Quantum bond vibrations in an acyclic C₁₄H₁₆ skeleton

In a Su–Schrieffer–Heeger model without Coulomb terms, 14 π electrons in all, each of spin ½, move on 14 carbon atoms, bonded along 1–2–3–4–5–6–7–8–9, 5–10–11–12, 10–13–14. The one-electron matrix h has −t on each of the 13 bonds, and each t is the coordinate of its own untruncated oscillator, with the potential (t − 1)²/κ and the quantum ω. In units of an unstrained bond's hopping, κ = 1 and ω = 0.1. Enclose the ground energy E, counted from the free oscillators' zero-point energy.

Bounds are rounded outwards (lower ones down, upper ones up), and both terms of a bond's energy are rounded so as to lower it. The tables' gaps come from the printed numbers.

At t = 1, det(x + h) = (x − 1)(x + 1)(x² − x − 1)(x² + x − 1)(x⁸ − 9x⁶ + 24x⁴ − 19x² + 1). The occupied Hückel levels are −2.203, −1.668, −1.618, −1.144, −1.000, −0.618, −0.238, which give −16.978. A Lewis structure that doubles 1–2, 3–4, 5–10, 6–7, 8–9, 11–12, 13–14, at t = 2, gives E ≤ −7·3 = −21.

At any geometry the electrons' energy is at least −tr|X|, with X = h − μ, and tr|X| ≤ tr(A + XA⁻¹X)/2 for every matrix A > 0. That is quadratic in the t's, so H lies above a set of softened harmonic oscillators. For μ = 0 and a diagonal A, each atom adds −A/2. A bond gains −ct², with c the mean of 1/A on its two atoms, and its ground energy is −c/(1 − κc) + (ω/2)(√(1 − κc) − 1).
A = 2.4, as in McClelland's bound, gives E ≥ −14·1.2 − 13(0.7143 + 0.0119) = −26.2406. Better, take A = 1.9 on the four atoms with one bond, 2.5 on the eight atoms with two bonds and 2.8 on the two atoms with three bonds:
four bonds of type 1–2: c = 44/95, 1 − κc = 51/95, energy −0.8628 − 0.0134
four bonds of type 2–2: c = 2/5, 1 − κc = 3/5, energy −0.6667 − 0.0113
four bonds of type 2–3: c = 53/140, 1 − κc = 87/140, energy −0.6092 − 0.0106
one bond of type 3–3: c = 5/14, 1 − κc = 9/14, energy −0.5556 − 0.01
So E ≥ −(4·1.9 + 8·2.5 + 2·2.8)/2 − 4·0.8762 − 4·0.678 − 4·0.6198 − 1·0.5656 = −25.8616.

From above, relaxing the bonds to t = 1 + κp, with p the bond order, moves the levels to −3.44, −2.71, −2.70, −1.94, −1.93, −1.34, −0.67, at an elastic cost of 6.317. From the unrounded levels, that determinant gives E ≤ −23.108, and mixing in states with one phonon and one electron–hole pair gives E ≤ −23.151 (20 ms). The unrounded levels' HOMO–LUMO gap goes from 0.476 to 1.346. The tables give upper minus lower bound relative to the upper bound's gain over Hückel, here 6.173. The choice A = |X|, with μ at the Fermi level, makes the inequality exact at one geometry. At the relaxed one its diagonal is 1.80, 2.29, 2.10, 2.14, 2.36, 2.14, 2.10, 2.29, 1.80, 2.28, 2.28, 1.79, 2.28, 1.79. The first two rows are worked above, and each later bound is a separate certificate with a full matrix A.
A | E ≥ | gap
a number | −26.2406 | 50%
by number of bonds | −25.8616 | 44%
|X| with every t ≈ 1.65 | no bound: the oscillators are unstable | undefined
|X| at the relaxed geometry | −23.361 | 3.4%
optimized (6 ms) | −23.357 | 3.3%

At the relaxed geometry the comparison potential touches the true one and is convex, so for classical nuclei that geometry is the global minimum (to 10⁻⁶ in energy). The optimized A leaves frequencies of 0.43, 0.48, 0.49, 0.50, 0.55, 0.56, 0.62, 0.70, 0.74, 0.75, 0.77, 0.77, 0.79 times ω. Against the determinant it loses 0.249, 1.8% of that in the potential's minimum and 98.2% in zero-point energy, while the phonon admixture gains 0.043. Uncertified:
bonds | Hückel p | relaxed t | mean t in the lower bound
1–2, 8–9 | 0.86 | 1.93 | 1.92
2–3, 7–8 | 0.49 | 1.36 | 1.37
3–4, 6–7 | 0.77 | 1.87 | 1.84
4–5, 5–6 | 0.49 | 1.38 | 1.40
5–10 | 0.60 | 1.75 | 1.70
10–11, 10–13 | 0.46 | 1.36 | 1.37
11–12, 13–14 | 0.87 | 1.93 | 1.91

one change | range of relaxed t | E ≥, relaxed A | E ≥, optimized A | E ≤ | gap
ω = 0.03 | as above | −23.184 | −23.184 | −23.121 | 1.0%
ω = 0.3 | as above | −23.867 | −23.828 | −23.228 | 9.6%
ω = 0.5 | as above | −24.373 | −24.274 | −23.295 | 15%
ω = 1 | as above | −25.638 | −25.311 | −23.434 | 29%
κ = 0.1 | 1.05 to 1.09 | −17.612 | −17.612 | −17.580 | 5.3%
κ = 0.2 | 1.09 to 1.18 | −18.247 | −18.246 | −18.186 | 5.0%
κ = 0.3 | 1.13 to 1.27 | −18.882 | −18.880 | −18.795 | 4.7%
κ = 1.2 | 1.41 to 2.13 | −24.658 | −24.653 | −24.424 | 3.1%
κ = 1.5 | 1.46 to 2.43 | −26.617 | −26.612 | −26.357 | 2.7%